Ground-state bootstrap of two planar rotors with antiferromagnetic coupling

The angles φⱼ have period 2π, and nⱼ = −i ∂/∂φⱼ has no cut-off. H = 2n₁² + n₂² + V, with
  V = −2 cos φ₁ − 2 cos φ₂ + cos 2φ₁ + 6 cos(φ₁ − φ₂) − 6 cos 2φ₂.
Bound the ground energy E₀ on both sides.

Bounds are rounded outwards (lower ones down, upper ones up). Gaps and growth factors come from the printed numbers.

The ground state is invariant under (φ₁, φ₂) → (−φ₁, −φ₂). For an angle θ, write i[H, θ] = 2κm with [θ, m] = i, and V′ = i[m, V]. The stationarity of m sin tθ is the recursion 2κt⟨m cos tθ m⟩ = ⟨V′ sin tθ⟩ − ½κt³⟨cos tθ⟩. For instance, at t = 1:
  θ = 2φ₁: κ = 8, m = 0.5n₁, V′ = sin φ₁ − sin 2φ₁ − 3 sin(φ₁ − φ₂)
    ⟨m cos θ m⟩ = (−1 + ⟨cos φ₁⟩ − 8⟨cos 2φ₁⟩ − 3⟨cos(φ₁ + φ₂)⟩ − ⟨cos 3φ₁⟩ + ⟨cos 4φ₁⟩ + 3⟨cos(3φ₁ − φ₂)⟩)/32
  θ = φ₁: κ = 2, m = n₁, V′ = 2 sin φ₁ − 2 sin 2φ₁ − 6 sin(φ₁ − φ₂)
    ⟨m cos θ m⟩ = 0.25 − 0.5⟨cos φ₁⟩ − 0.75⟨cos φ₂⟩ − 0.25⟨cos 2φ₁⟩ + 0.25⟨cos 3φ₁⟩ + 0.75⟨cos(2φ₁ − φ₂)⟩
  θ = φ₁ − φ₂: κ = 3, m = (2n₁ − n₂)/3, V′ = (4 sin φ₁ − 2 sin φ₂ − 4 sin 2φ₁ − 18 sin(φ₁ − φ₂) − 12 sin 2φ₂)/3
    ⟨m cos θ m⟩ = (−18 + 2⟨cos φ₁⟩ + 4⟨cos φ₂⟩ + 8⟨cos(φ₁ + φ₂)⟩ − 9⟨cos(φ₁ − φ₂)⟩ − 4⟨cos(2φ₁ − φ₂)⟩ − 2⟨cos(φ₁ − 2φ₂)⟩ + 4⟨cos(3φ₁ − φ₂)⟩ + 18⟨cos(2φ₁ − 2φ₂)⟩ − 12⟨cos(φ₁ − 3φ₂)⟩)/36

For a real periodic F, H is the local energy ε = (H exp F)/exp F plus a positive form in the operators ∂ⱼ − ∂ⱼF. Take
  F = 0.06 cos φ₁ + 0.28 cos φ₂ − 0.05 cos 2φ₁ − 0.61 cos(φ₁ − φ₂) + 0.67 cos 2φ₂
  ∂₁F = −0.06 sin φ₁ + 0.1 sin 2φ₁ + 0.61 sin(φ₁ − φ₂)
  ∂₂F = −0.28 sin φ₂ − 0.61 sin(φ₁ − φ₂) − 1.34 sin 2φ₂
  ε = −1.50875 − 1.6972 cos φ₁ − 2.022 cos φ₂ + 0.6036 cos 2φ₁ + 0.6954 cos(φ₁ + φ₂) + 4.17 cos(φ₁ − φ₂) − 3.2808 cos 2φ₂ − 0.012 cos 3φ₁ − 0.0732 cos(2φ₁ − φ₂) − 0.1708 cos(φ₁ − 2φ₂) + 0.3752 cos 3φ₂ + 0.01 cos 4φ₁ + 0.122 cos(3φ₁ − φ₂) + 0.55815 cos(2φ₁ − 2φ₂) − 0.8174 cos(φ₁ − 3φ₂) + 0.8978 cos 4φ₂
A sum of squares proves ε ≥ −7.22, so E₀ ≥ −7.22.

At level L, an operator O combines products of up to L of V's exponentials, and of up to L − 1 with one nⱼ. Every state has ⟨O†O⟩ ≥ 0, and the ground state is stationary and has ⟨O†[H, O]⟩ ≥ 0 too. The least and greatest ⟨H⟩ that they allow bound E₀, by exactly checked semidefinite duals. The gap is from the lower bound to the best trial energy, relative to the zero-point energy, E₀ − min V ≈ 4.69.

L | operators | lower, from ⟨O†O⟩ alone | lower | upper | gap | seconds
1 | 13 | −7.02 | −6.90 | none | 0.098 | 0.08
2 | 59 | −6.453 | −6.44268 | −5.16 | 1.5×10⁻⁴ | 2

Trial states give E₀ ≤ −6.21 (a product state) and E₀ ≤ −6.44198 (all |nⱼ| ≤ 15). With constraints left out at level 2:

restriction | lower | distance from the best trial energy grows by
no exponential multiplies an nⱼ | −6.491 | ×70
no product of two exponentials | −6.473 | ×44
no new operator uses 2φ₁ | −6.458 | ×23
no new operator uses φ₁ − φ₂ | −6.4439 | ×2.7
no new operator uses 2φ₂ | −6.469 | ×39

The constraints bound other means too. The last two columns are uncertified.

mean of | certified at level 2, with ⟨H⟩ ≤ the trial energy | an optimum of ⟨O†O⟩ ≥ 0 at level 1 | product state
cos(φ₁ − φ₂) | [−0.6582, −0.6520] | −0.67 | −0.61
cos 2φ₁ | [0.1255, 0.1276] | 0.10 | 0.18
cos 2φ₂ | [0.7145, 0.7159] | 0.72 | 0.75
cos φ₁ | [−0.627, −0.615] | −0.51 | −0.66
cos φ₂ | [0.9093, 0.9189] | 0.79 | 0.93
n₁² | [0.293, 0.305] | 0.25 | 0.30
n₁n₂ | [−0.2155, −0.2115] | −0.19 | 0 within 10⁻⁴
n₂² | [1.6405, 1.6482] | 1.26 | 1.70

The mean of cos 2φ₁ and of −2 cos φ₁ is provably positive, so those terms are frustrated. The harmonic approximation min V + ½Σω, with min V ≈ −11.133 and ω ≈ 2.75, 8.02, gives −5.748, which is provably too high.